Two strictly correlated electrons in a nanocrystal of 11 cubes

In continuous space, the density ρ is constant on unit cubes, listed with their lowest corners: A (3,0,0) 0.25, B (3,1,0) 0.55, C (1,0,1) 0.1, D (2,0,1) 0.15, E (0,1,1) 0.05, F (2,1,1) 0.15, G (3,1,1) 0.25, H (2,2,1) 0.15, J (3,2,1) 0.15, K (2,3,1) 0.1, L (2,0,2) 0.1. Pairs at distance d repel with w = 1/d. V is the least mean repulsion of any plan, a joint distribution of the 2 positions with density ρ.

Bounds on V are rounded outwards (lower ones down, upper ones up). Gaps come from the printed numbers.

With ∫rρ = (6, 2.9, 2.3) and ∫r²ρ = 28.30, the mean d² of a pair is at most 2(28.30 − 49.7/2) = 6.90, which would need a fixed centre of mass. As w is falling and convex in d², V ≥ 0.380.

A plan on cell centres becomes a continuous one, with the same distances, when all particles slide together across their cells. This one gives V ≤ 0.519:
probability | cells | d² | repulsion, rounded
0.05 | AG | 2 | 0.7071
0.05 | AH | 6 | 0.4082
0.15 | AJ | 5 | 0.4472
0.05 | BC | 6 | 0.4082
0.15 | BD | 3 | 0.5774
0.15 | BF | 2 | 0.7071
0.1 | BH | 3 | 0.5774
0.1 | BL | 6 | 0.4082
0.05 | CG | 5 | 0.4472
0.05 | EG | 9 | 0.3333
0.1 | GK | 5 | 0.4472

For a lower bound, take any plan and round each coordinate up or down at random, independently and without bias, to a mesh of spacing h. That adds a variance of h²/6 on average, so if w″ ≤ κ the repulsion rises by at most κh²/6 for each pair and axis, or κh²/2 in all. Lowering 1/d to (3c² − d²)/(2c³) for d < c makes κ = 2/c³. Whatever the plan, each cell's weight goes equally to its corners, giving node occupations m. So for any potential u on the nodes, the rounded plan costs at least the mesh bound, Σmu + min(repulsion − Σu), minimized over all their configurations. For h = 1 and c = 2.5, with an optimal u rounded:
y = 0, z = 0, x = 3, 4: m = 0.03125, 0.03125; u = 0.135, 0.115
y = 1, z = 0, x = 3, 4: m = 0.1, 0.1; u = 0.221, 0.189
y = 2, z = 0, x = 3, 4: m = 0.06875, 0.06875; u = 0.201, 0.169
y = 0, z = 1, x = 1, 2, 3, 4: m = 0.0125, 0.03125, 0.05, 0.03125; u = 0.059, 0.135, 0.184, 0.167
y = 1, z = 1, x = 0, 1, 2, 3, 4: m = 0.00625, 0.01875, 0.05, 0.16875, 0.13125; u = 0.014, 0.098, 0.221, 0.295, 0.25
y = 2, z = 1, x = 0, 1, 2, 3, 4: m = 0.00625, 0.00625, 0.0375, 0.15625, 0.11875; u = 0.007, 0.081, 0.201, 0.288, 0.233
y = 3, z = 1, x = 2, 3, 4: m = 0.03125, 0.05, 0.01875; u = 0.118, 0.164, 0.147
y = 4, z = 1, x = 2, 3: m = 0.0125, 0.0125; u = 0.036, 0.053
y = 0, z = 2, x = 1, 2, 3: m = 0.0125, 0.04375, 0.03125; u = 0.049, 0.115, 0.167
y = 1, z = 2, x = 0, 1, 2, 3, 4: m = 0.00625, 0.01875, 0.0625, 0.08125, 0.03125; u = 0.007, 0.081, 0.179, 0.253, 0.221
y = 2, z = 2, x = 0, 1, 2, 3, 4: m = 0.00625, 0.00625, 0.0375, 0.0875, 0.05; u = 0, 0.066, 0.159, 0.233, 0.201
y = 3, z = 2, x = 2, 3, 4: m = 0.03125, 0.05, 0.01875; u = 0.098, 0.147, 0.127
y = 4, z = 2, x = 2, 3: m = 0.0125, 0.0125; u = 0.021, 0.036
y = 0, z = 3, x = 2, 3: m = 0.0125, 0.0125; u = 0.06, 0.081
y = 1, z = 3, x = 2, 3: m = 0.0125, 0.0125; u = 0.103, 0.127
Rounded down, Σmu is 0.3917 and the minimum is −0.0155, with particles at (3, 2, 1) and (3, 0, 3).

Finer meshes, with upper bounds from sliding plans across cells of side h (the best of which stands for V in gap/V), give
h | nodes | c | mesh bound | κh²/2, rounded up | V ≥ | V ≤ | gap/V | time
1 | 47 | 2.5 | 0.376 | 0.064 | 0.312 | 0.519 | 47% | 0.01 s
1/2 | 205 | 2.3 | 0.410 | 0.021 | 0.389 | 0.451 | 14% | 0.06 s
1/3 | 541 | 2.2 | 0.4196 | 0.0105 | 0.4091 | 0.4390 | 6.9% | 0.3 s
1/4 | 1121 | 2.1 | 0.4246 | 0.0068 | 0.4178 | 0.4358 | 4.1% | 1 s

Averages over the finest plan (uncertified):
one electron in | its partner's position | distance
A, around (3.5, 0.5, 0.5) | (3.0, 2.3, 1.5) | 2.3
B, around (3.5, 1.5, 0.5) | (2.4, 1.3, 1.9) | 2.3
C, around (1.5, 0.5, 1.5) | (3.7, 1.6, 1.0) | 2.6
D, around (2.5, 0.5, 1.5) | (3.7, 2.0, 0.8) | 2.2
E, around (0.5, 1.5, 1.5) | (3.5, 1.4, 1.1) | 3.1
F, around (2.5, 1.5, 1.5) | (3.8, 1.4, 0.5) | 2.1
G, around (3.5, 1.5, 1.5) | (2.4, 1.4, 0.7) | 2.3
H, around (2.5, 2.5, 1.5) | (3.7, 0.8, 0.7) | 2.3
J, around (3.5, 2.5, 1.5) | (3.0, 0.6, 0.8) | 2.3
K, around (2.5, 3.5, 1.5) | (3.3, 1.2, 1.0) | 2.6
L, around (2.5, 0.5, 2.5) | (3.3, 1.6, 0.5) | 2.5